The ground-state spin of Fe₁₂ as a cubane inside an eight-membered ring

All 12 sites are Fe³⁺ (s = 5/2). H = Σ J Sᵢ·Sⱼ over 26 bonds (model values, cm⁻¹):
J = 50 on 1–5, 2–7, 3–9, 4–11
J = 40 on 5–6, 5–12, 6–7, 7–8, 8–9, 9–10, 10–11, 11–12
J = 10 on 1–2, 1–3, 1–4, 1–6, 1–12, 2–3, 2–4, 2–6, 2–8, 3–4, 3–8, 3–10, 4–10, 4–12
Without diagonalizing, which total spin from 0 to 30 has the least energy E(S)? M is the total Sᶻ.

Bounds, including those in the coupled state's steps, are rounded outwards (lower ones down, upper ones up). Differences and the percentage come from the printed bounds.

Lieb–Mattis fails on the loop 1–2–3–1, with its 3 antiferromagnetic bonds. A best collinear state turns 5, 7, 9, 11 down and frustrates 14 bonds, for an energy −4125 + 2×875 = −2375 and |M| = 10. Others tie with it at |M| = 5.

S(A) sums the spins on the sites A, and a ⊗ b → c gives the sizes of two spins and of their sum. In a coupled state Sᵢ acts as gᵢS(A) (projection theorem), with g = 1 at first. Joining A to B adds the energy K times the product S(A)·S(B), where K = Σ J gᵢgⱼ over the bonds between them:
  Align S(2,6,8) to 15/2: g = 1/3, inner bonds 2×10×6.25 = 125.
  Align S(4,10,12) to 15/2: g = 1/3, inner bonds 2×10×6.25 = 125.
  S₃ with S₉, 5/2 ⊗ 5/2 → 3: product (12 − 8.75 − 8.75)/2 = −2.75, K = 50, energy −137.5; g scales by 1/2 and 1/2.
  S(4,10,12) with S₁₁, 15/2 ⊗ 5/2 → 5: product (30 − 63.75 − 8.75)/2 = −21.25, K = 50×(1/3) + 2×40×(1/3) = 130/3, energy −5525/6; g scales by (63.75 − 21.25)/30 = 17/12 and −5/12.
  S(2,6,8) with S₇, 15/2 ⊗ 5/2 → 5: product (30 − 63.75 − 8.75)/2 = −21.25, K = 50×(1/3) + 2×40×(1/3) = 130/3, energy −5525/6; g scales by (63.75 − 21.25)/30 = 17/12 and −5/12.
  S(2,6,7,8) with S(4,10,11,12), 5 ⊗ 5 → 10: product (110 − 30 − 30)/2 = 25, K = 10×(17/36)×(17/36) = 1445/648, energy 36125/648; g scales by 1/2 and 1/2.
  S(2,4,6,7,8,10,11,12) with S(3,9), 10 ⊗ 3 → 7: product (56 − 110 − 12)/2 = −33, K = 4×10×(17/72)×(1/2) + 2×40×(17/72)×(1/2) = 85/6, energy −467.5; g scales by (110 − 33)/56 = 11/8 and −3/8.
  S₁ with S(2,3,4,6…12), 5/2 ⊗ 7 → 19/2: product (99.75 − 8.75 − 56)/2 = 17.5, K = 4×10×(187/576) + 10×(−3/16) = 100/9, energy 1750/9; g scales by (8.75 + 17.5)/99.75 = 5/19 and 14/19.
  S(1,2,3,4,6…12) with S₅, 19/2 ⊗ 5/2 → 7: product (56 − 99.75 − 8.75)/2 = −26.25, K = 50×(5/19) + 2×40×(1309/5472) = 11045/342, energy < −847.75.
So min E ≤ 2×125 − 137.5 − 2×5525/6 + 36125/648 − 467.5 + 1750/9 − 847.75 < −2794.2, with S = 7. A matrix-product state certifies E(5) ≤ −3072.3. Any sector with a lower bound above that is out.

Split H − 235M into solvable pieces and their symmetry images, whose minima add up to a lower bound. M′ is a piece's own M:
  15 S₅·S₆ − 30M′ is least at 5/2 ⊗ 5/2 → 1: 15×(−7.75) − 30×1 = −146.25; likewise S₅·S₁₂, S₆·S₇, S₇·S₈, S₈·S₉, S₉·S₁₀, S₁₀·S₁₁ and S₁₁·S₁₂
  15 S₅·S(1,6) − 52.5M′ is least at 5/2 ⊗ 5 → 5/2: 15×(−15) − 52.5×(5/2) = −356.25 [8 images]
  5 S(1,5,6)² − 35M′ is least at spin 5/2: 5×8.75 − 35×(5/2) = −43.75 [8 images]
  5 S(1,2,3,4)² − 60M′ is least at spin 5: 5×30 − 60×5 = −150
Bonds in several pieces get their full J: 2×15 + 2×10 = 50 on 1–5; 2×15 + 10 = 40 on 5–6 (and bonds equivalent by symmetry). The pieces' fields total 60 + 2×52.5 + 2×35 = 235 on 1, 2, 3, 4; 2×52.5 + 2×35 + 2×30 = 235 on 5…12. Subtract the squares' s(s+1) terms, 1225. The sum is −8×146.25 − 8×356.25 − 8×43.75 − 150 − 1225 = −5745, so at M = S, E(S) ≥ −5745 + 235S. That reaches −3072.3 at S ≈ 11.37, and excludes S ≥ 12.

A moment bound minimizes ⟨H⟩ requiring only ⟨O†O⟩ ≥ 0 for spin polynomials O of a given degree (at degree 3, scalars and vectors on connected sites), and that S² acts as S(S+1) in the moments used. Optimality adds two facts about a sector's lowest state: ⟨[H, Sᵢ·Sⱼ×Sₖ]⟩ = 0, and ⟨[O, [H, O]]⟩ ≥ 0 for O = Σ c Sᵢ·Sⱼ. Certified bounds on E(S) (costs are for S = 5), with a dash where one wasn't run:
S | multiplets | degree 1 (13 moments, <0.1 s) ≥ | degree 2 (330, 0.4 s) ≥ | + optimality (330, 0.9 s) ≥ | + degree 3 (2624, 11 s) ≥ | trial ≤
0 | 1,949,156 | −3466.9 | −2968.7 | – | – | –
1 | 5,696,691 | −3561.0 | −3024.4 | – | – | –
2 | 9,010,561 | −3615.5 | −3070.5 | – | – | –
3 | 1.2×10⁷ | −3654.8 | −3099.8 | −3090.1 | −3060.5 | −3046.4
4 | 1.3×10⁷ | −3679.0 | −3113.3 | −3105.1 | −3078.7 | −3068.1
5 | 1.4×10⁷ | −3687.7 | −3112.5 | −3105.5 | −3081.9 | −3072.3
6 | 1.5×10⁷ | −3680.2 | −3096.7 | −3090.7 | −3069.5 | −3063.3
7 | 1.4×10⁷ | −3656.0 | −3065.2 | – | – | −2794.2
8 | 1.3×10⁷ | −3614.3 | −3017.3 | – | – | –
9 | 1.1×10⁷ | −3553.9 | −2951.7 | – | – | –
10 | 9,383,451 | −3473.0 | −2865.7 | – | – | –
11 | 7,582,366 | −3368.1 | −2685.3 | – | – | –
The spins not listed are already excluded.

Degree 1 removes none; degree 2 removes S = 0, 1, 2 and 7 to 11; optimality removes none; degree 3 removes S = 3 and 6. E(5) is enclosed to 9.6 cm⁻¹ (0.31% of 3072.3). The bounds don't decide between S = 4 and 5. The trial energy for S = 4 is 4.2 cm⁻¹ above that for 5, and E(4) is enclosed to 10.6.

Uncertified mean ⟨Sᶻᵢ⟩ at M = S = 5 in the last relaxation (trial state in brackets): 0.75 (0.76) on {1,2,3,4}, −1.58 (−1.59) on {5,7,9,11}, 2.08 (2.08) on {6,8,10,12}.